He₄⁷⁺ as a trapezoid: a lower bound from the local energy of a combination of Slater functions

An electron moves around these fixed nuclei, with positions (x, y, z) in bohr:
  1: charge 2 at (−0.44, 0.5, 0)
  2: charge 2 at (−0.44, −0.5, 0)
  3: charge 2 at (0.43, 1, 0)
  4: charge 2 at (0.43, −1, 0)
E is the ground-state energy. In atomic units, without the constant repulsion between the nuclei, H = −∇²/2 + V, where V is the sum over the nuclei of −(charge)/(distance from the nucleus). Write Δ for ∇².
A variational calculation with many Gaussians gives E ≈ −7.699 (computed). The task is to prove a lower bound without a basis set.

Terms that are alike share a coefficient, and are written as sums:
  Σ is over all the nuclei
  Σ_A is over nuclei 1 and 2
  Σ_K is over the pair (1, 2), 1.0 apart
  Σ_L is over the pairs (1, 3) and (2, 4), 1.0 apart
  Σ_M is over the pair (3, 4), 2.0 apart
Inside a sum, a is the electron's distance from the first nucleus and b from the second. So |∇a| = 1 and Δa = 2/a, and c = ∇a·∇b is the cosine of the angle between the directions to the two nuclei. Also r² = x² + y² + z².

For a positive function P, which may have cusps but no kink across a surface, the local energy of φ = P is
  W = Hφ/φ = V − ΔP/(2P).
For any state ψ, integration by parts gives ⟨ψ|H − W|ψ⟩ = ∫|∇ψ − ψ∇φ/φ|²/2 ≥ 0, so E ≥ inf W (Barta's inequality). If P is a linear combination of fixed functions, W ≥ a given bound is one linear constraint on the coefficients for each point, so the best bound comes from linear programs, and needs no integrals. Only a few constraints are active. Adding a multiple of f to P changes W at the rate ((V − W)f − Δf/2)/P. The sum of these rates, weighted by the active constraints' Lagrange multipliers, is the rate at which the best bound starts to change, so it gives the coefficient's sign. The exception is an f that outgrows P far away, as a negative coefficient would then make P negative. Limits are for ε → 0⁺. Where W diverges, the constraint is that its leading coefficient is not negative, and the rates are those of that coefficient. The rates use the printed coefficients. Multipliers and optimized values are only computed. The multipliers add up to 1, apart from those where W diverges, and negligible ones are left out. “Proved” means that P > 0 and W ≥ the bound were verified for all configurations by interval arithmetic on boxes, with 1/r as a coordinate far away, and with each pole bounded through its coefficient. Proved bounds are rounded down, and the gaps and their percentages come from the bounds and E as printed.

Far away, W tends to −k²/2 if P falls off as exp(−kr), so the bound can only approach E if k ≤ √(−2E) ≈ 3.92. Start with equal orbitals on all the nuclei, P = Σ(exp(−3.3a)). At a nucleus, W has a pole with coefficient 3.3/P minus the charge. For one nucleus of each kind:
  nucleus 1: P ≈ 1.077, coefficient 1.064
  nucleus 3: P ≈ 1.041, coefficient 1.170
No pole is negative, and E ≥ −10.6 is proved, which leaves a gap of 2.9 to the computed E. W is lowest at (0, 0, 0), 0.67 from nuclei 1 and 2, which is constraint (1).

Each new term comes from a scan of simple ones, with exponents and constants sized from the variational calculation. Every candidate in turn is added, with all the coefficients roughly optimized, and is set aside if that fails or makes them very large. One of the rest is picked by how close its bound comes to the computed E, with a penalty for a long formula. The other candidates shown are sampled afterwards, favouring those that gain, but leaving out any that beat it or nearly tie. Pairs of the candidates shown are tried too, though some may be skipped. A pair is kept only if it looks clearly better than those tried that include the term picked and have no tiny coefficient. The search also tries dropping a term that it added earlier. These tries are reported only when they are adopted.

Round 1. About 90 candidates are tried for a term βf, including these:
  f = r² exp(−3.3√(0.3 + r²)), Δf = (6 + 10.89r⁴/(0.3 + r²) + 3.3r⁴/((0.3 + r²)√(0.3 + r²)) − 23.1r²/√(0.3 + r²)) exp(−3.3√(0.3 + r²)). It outgrows P far away, so β ≥ 0.
  f = Σ_L(ab exp(−1.65a − 1.65b)), Δf = Σ_L((2a/b + 2b/a − 3.3a(2 + c) − 3.3b(2 + c) + 2c + 5.445ab(1 + c)) exp(−1.65a − 1.65b)). It outgrows P far away, so β ≥ 0.
  f = exp(−6√(1 + r²)), Δf = (36r²/(1 + r²) + 6r²/((1 + r²)√(1 + r²)) − 18/√(1 + r²)) exp(−6√(1 + r²)).
  f = exp(−3.3√(1 + r²)), Δf = (10.89r²/(1 + r²) + 3.3r²/((1 + r²)√(1 + r²)) − 9.9/√(1 + r²)) exp(−3.3√(1 + r²)).
  f = Σ_A(a exp(−3.3a)), Δf = Σ_A((2/a − 13.2 + 10.89a) exp(−3.3a)). It outgrows P far away, so β ≥ 0.
  f = Σ_L(exp(−3.3a)/(2 + b)), Δf = Σ_L((−6.6/(a(2 + b)) + 10.89/(2 + b) − 2/(b(2 + b)²) + 6.6c/(2 + b)² + 2/(2 + b)³) exp(−3.3a)).
With all the coefficients optimized again:
  f | rate at (1) | best β | bound
  r² exp(−3.3√(0.3 + r²)) | −1.8 | no gain (meaning under about 1% of what is left to gain)
  Σ_L(ab exp(−1.65a − 1.65b)) | 0.87 | 3.2 | −9.81
  exp(−6√(1 + r²)) | 0.088 | 54 | −9.74
  exp(−3.3√(1 + r²)) | 0.77 | 20 | −9.40
  Σ_A(a exp(−3.3a)) | 1.6 | 1.1 | −9.45
  Σ_L(exp(−3.3a)/(2 + b)) | 0.030 | 11 | −10.47
Keep exp(−3.3√(1 + r²)), so that P = Σ(exp(−3.3a)) + β exp(−3.3√(1 + r²)).
With β = 20, E ≥ −9.41 is proved, which leaves a gap of 1.7.
At the optimum, the active constraints are:
  (1) (0, 0.8, 0), 0.47 from nucleus 3: multiplier 0.96
  (2) (−0.33, 0.37, 0), 0.17 from nucleus 1: multiplier 0.04

Round 2. About 90 candidates are tried for a term γf, including these:
  f = Σ_L((b − a) exp(−3.3b)), Δf = Σ_L((−2/a + 2/b − 6.6(b − a)/b + 6.6(c − 1) + 10.89(b − a)) exp(−3.3b)).
  f = Σ_L(ab exp(−1.65a − 1.65b)). It outgrows P far away, so γ ≥ 0.
  f = Σ_L(exp(−1.65a − 1.65b)), Δf = Σ_L((−3.3/a − 3.3/b + 5.445(1 + c)) exp(−1.65a − 1.65b)).
  f = Σ_L(exp(−3.3b)/(0.5 + a)), Δf = Σ_L((−6.6/(b(0.5 + a)) + 10.89/(0.5 + a) − 2/(a(0.5 + a)²) + 6.6c/(0.5 + a)² + 2/(0.5 + a)³) exp(−3.3b)).
With all the coefficients optimized again:
  f | rates at (1), (2) | weighted sum | best γ | bound
  Σ_L((b − a) exp(−3.3b)) | 1.9, −0.032 | 1.8 | 0.22 | −9.04
  Σ_L(ab exp(−1.65a − 1.65b)) | 0.077, −0.64 | 0.048 | 1.0 | −9.36
  Σ_L(exp(−1.65a − 1.65b)) | 1.5, −0.057 | 1.4 | 0.23 | −9.08
  Σ_L(exp(−3.3b)/(0.5 + a)) | 1.3, −0.21 | 1.2 | 0.34 | −9.10
Keep Σ_L((b − a) exp(−3.3b)), so that P = Σ(exp(−3.3a)) + β exp(−3.3√(1 + r²)) + γ Σ_L((b − a) exp(−3.3b)).
With γ = 0.3 and β = 14, E ≥ −9.05 is proved, which leaves a gap of 1.4.

Round 3. So far k = 3.3. Try other values in P = Σ(exp(−ka)) + β exp(−k√(1 + r²)) + γ Σ_L((b − a) exp(−kb)), optimizing the coefficients for each:
  k = 2.8: −9.19
  k = 3.1: −9.08
  k = 3.3: −9.04
  k = 3.4: −9.03
  k = 3.6: −9.02
  k = 3.9: −9.13
Keep k = 3.6, so that P = Σ(exp(−3.6a)) + β exp(−3.6√(1 + r²)) + γ Σ_L((b − a) exp(−3.6b)).
With γ = 0.4 and β = 24, E ≥ −9.03 is proved, which leaves a gap of 1.3.
At the optimum, the active constraints are:
  (1) (−0.52, 0.18, 0), 0.33 from nucleus 1: multiplier 0.95
  (2) (−0.1, 0.7, 0), 0.39 from nucleus 1: multiplier 0.05

Round 4. About 90 candidates are tried for a term δf, including these:
  f = Σ_L(ab exp(−1.8a − 1.8b)), Δf = Σ_L((2a/b + 2b/a − 3.6a(2 + c) − 3.6b(2 + c) + 2c + 6.48ab(1 + c)) exp(−1.8a − 1.8b)). It outgrows P far away, so δ ≥ 0.
  f = Σ_L(b² exp(−3.6a)), Δf = Σ_L((6 − 7.2b²/a + 12.96b² − 14.4bc) exp(−3.6a)). It outgrows P far away, so δ ≥ 0.
  f = Σ_K(ab exp(−3a − 3b)), Δf = Σ_K((2a/b + 2b/a − 6a(2 + c) − 6b(2 + c) + 2c + 18ab(1 + c)) exp(−3a − 3b)).
  f = Σ_K((a − b) exp(−3.6a) + (b − a) exp(−3.6b)), Δf = Σ_K((2/a − 2/b − 14.4 + 7.2b/a + 12.96a − 12.96b + 7.2c) exp(−3.6a) + (−2/a + 2/b − 14.4 + 7.2a/b − 12.96a + 12.96b + 7.2c) exp(−3.6b)).
  f = x exp(−3.6√(1 + r²))/(1 + r²), Δf = (−18x/((1 + r²)√(1 + r²)) − 10x/(1 + r²)² + 12.96r²x/(1 + r²)² + 18r²x/((1 + r²)²√(1 + r²)) + 8r²x/(1 + r²)³) exp(−3.6√(1 + r²)).
With all the coefficients optimized again:
  f | rates at (1), (2) | weighted sum | best δ | bound
  Σ_L(ab exp(−1.8a − 1.8b)) | −0.068, −0.0069 | −0.065 | no gain
  Σ_L(b² exp(−3.6a)) | 2.3, −2.8 | 2.0 | 0.031 | −8.97
  Σ_K(ab exp(−3a − 3b)) | 0.050, 0.0060 | 0.048 | 11 | −8.60
  Σ_K((a − b) exp(−3.6a) + (b − a) exp(−3.6b)) | 2.6, −0.47 | 2.4 | 0.21 | −8.70
  x exp(−3.6√(1 + r²))/(1 + r²) | −0.039, −0.0038 | −0.037 | −11 | −8.64
Keep Σ_K(ab exp(−3a − 3b)), so that P = Σ(exp(−3.6a)) + β exp(−3.6√(1 + r²)) + γ Σ_L((b − a) exp(−3.6b)) + δ Σ_K(ab exp(−3a − 3b)).
With δ = 10, γ = 0.55 and β = 7, E ≥ −8.61 is proved, which leaves a gap of 0.91.

Round 5. About 90 candidates are tried for a term ηf, including these:
  f = Σ_K(exp(−3.6a − 1.8b) + exp(−1.8a − 3.6b)), Δf = Σ_K((−7.2/a − 3.6/b + 3.24(5 + 4c)) exp(−3.6a − 1.8b) + (−3.6/a − 7.2/b + 3.24(5 + 4c)) exp(−1.8a − 3.6b)).
  f = Σ_M((a − b) exp(−3.6a) + (b − a) exp(−3.6b)), Δf = Σ_M((2/a − 2/b − 14.4 + 7.2b/a + 12.96a − 12.96b + 7.2c) exp(−3.6a) + (−2/a + 2/b − 14.4 + 7.2a/b − 12.96a + 12.96b + 7.2c) exp(−3.6b)).
  f = Σ_A(a exp(−10a)), Δf = Σ_A((2/a − 40 + 100a) exp(−10a)).
  f = x² exp(−3.6√(1 + r²))/(1 + r²), Δf = (2/(1 + r²) − 25.2x²/((1 + r²)√(1 + r²)) − 14x²/(1 + r²)² + 12.96r²x²/(1 + r²)² + 18r²x²/((1 + r²)²√(1 + r²)) + 8r²x²/(1 + r²)³) exp(−3.6√(1 + r²)).
  f = Σ_K((a² − b²) exp(−6a) + (b² − a²) exp(−6b)), Δf = Σ_K((−36a + 12b²/a + 36a² − 36b² + 24bc) exp(−6a) + (12a²/b − 36b − 36a² + 24ac + 36b²) exp(−6b)).
  f = Σ_A(exp(−6a)), Δf = Σ_A((36 − 12/a) exp(−6a)).
  f = Σ_K((a − b) exp(−3.6a) + (b − a) exp(−3.6b)).
With all the coefficients optimized again:
  f | best η | bound
  Σ_K(exp(−3.6a − 1.8b) + exp(−1.8a − 3.6b)) | no gain
  Σ_M((a − b) exp(−3.6a) + (b − a) exp(−3.6b)) | no gain
  Σ_A(a exp(−10a)) | −0.39 | −8.58
  x² exp(−3.6√(1 + r²))/(1 + r²) | −1.2 | −8.59
  Σ_K((a² − b²) exp(−6a) + (b² − a²) exp(−6b)) | 0.26 | −8.45
  Σ_A(exp(−6a)) | −0.25 | −8.43
  Σ_K((a − b) exp(−3.6a) + (b − a) exp(−3.6b)) | no gain
Keep Σ_A(exp(−6a)), so that P = Σ(exp(−3.6a)) + β exp(−3.6√(1 + r²)) + γ Σ_L((b − a) exp(−3.6b)) + δ Σ_K(ab exp(−3a − 3b)) + η Σ_A(exp(−6a)).
With η = −0.24, δ = 7, γ = 0.54 and β = 6, E ≥ −8.44 is proved, which leaves a gap of 0.74.

So far, P = Σ(exp(−3.6a)) + 6 exp(−3.6√(1 + r²)) + 0.54 Σ_L((b − a) exp(−3.6b)) + 7 Σ_K(ab exp(−3a − 3b)) − 0.24 Σ_A(exp(−6a))
gives E ≥ −8.44. The gap is 9.6% of the binding energy, −E.

The search went further. Those steps are left out, as each gained little or was not proved, but they did lead to a better bound. The best one proved is E ≥ −8.38, which leaves a gap of 0.68, and comes from
  P = Σ(exp(−3.6a)) + 9.98 exp(−3.6√(1 + r²)) + 0.51 Σ_L((b − a) exp(−3.6b)) + 4.2 Σ_K(ab exp(−3a − 3b)) − 0.25 Σ_A(exp(−6a)) − 0.9z² exp(−3.6√(0.3 + r²))/(0.3 + r²).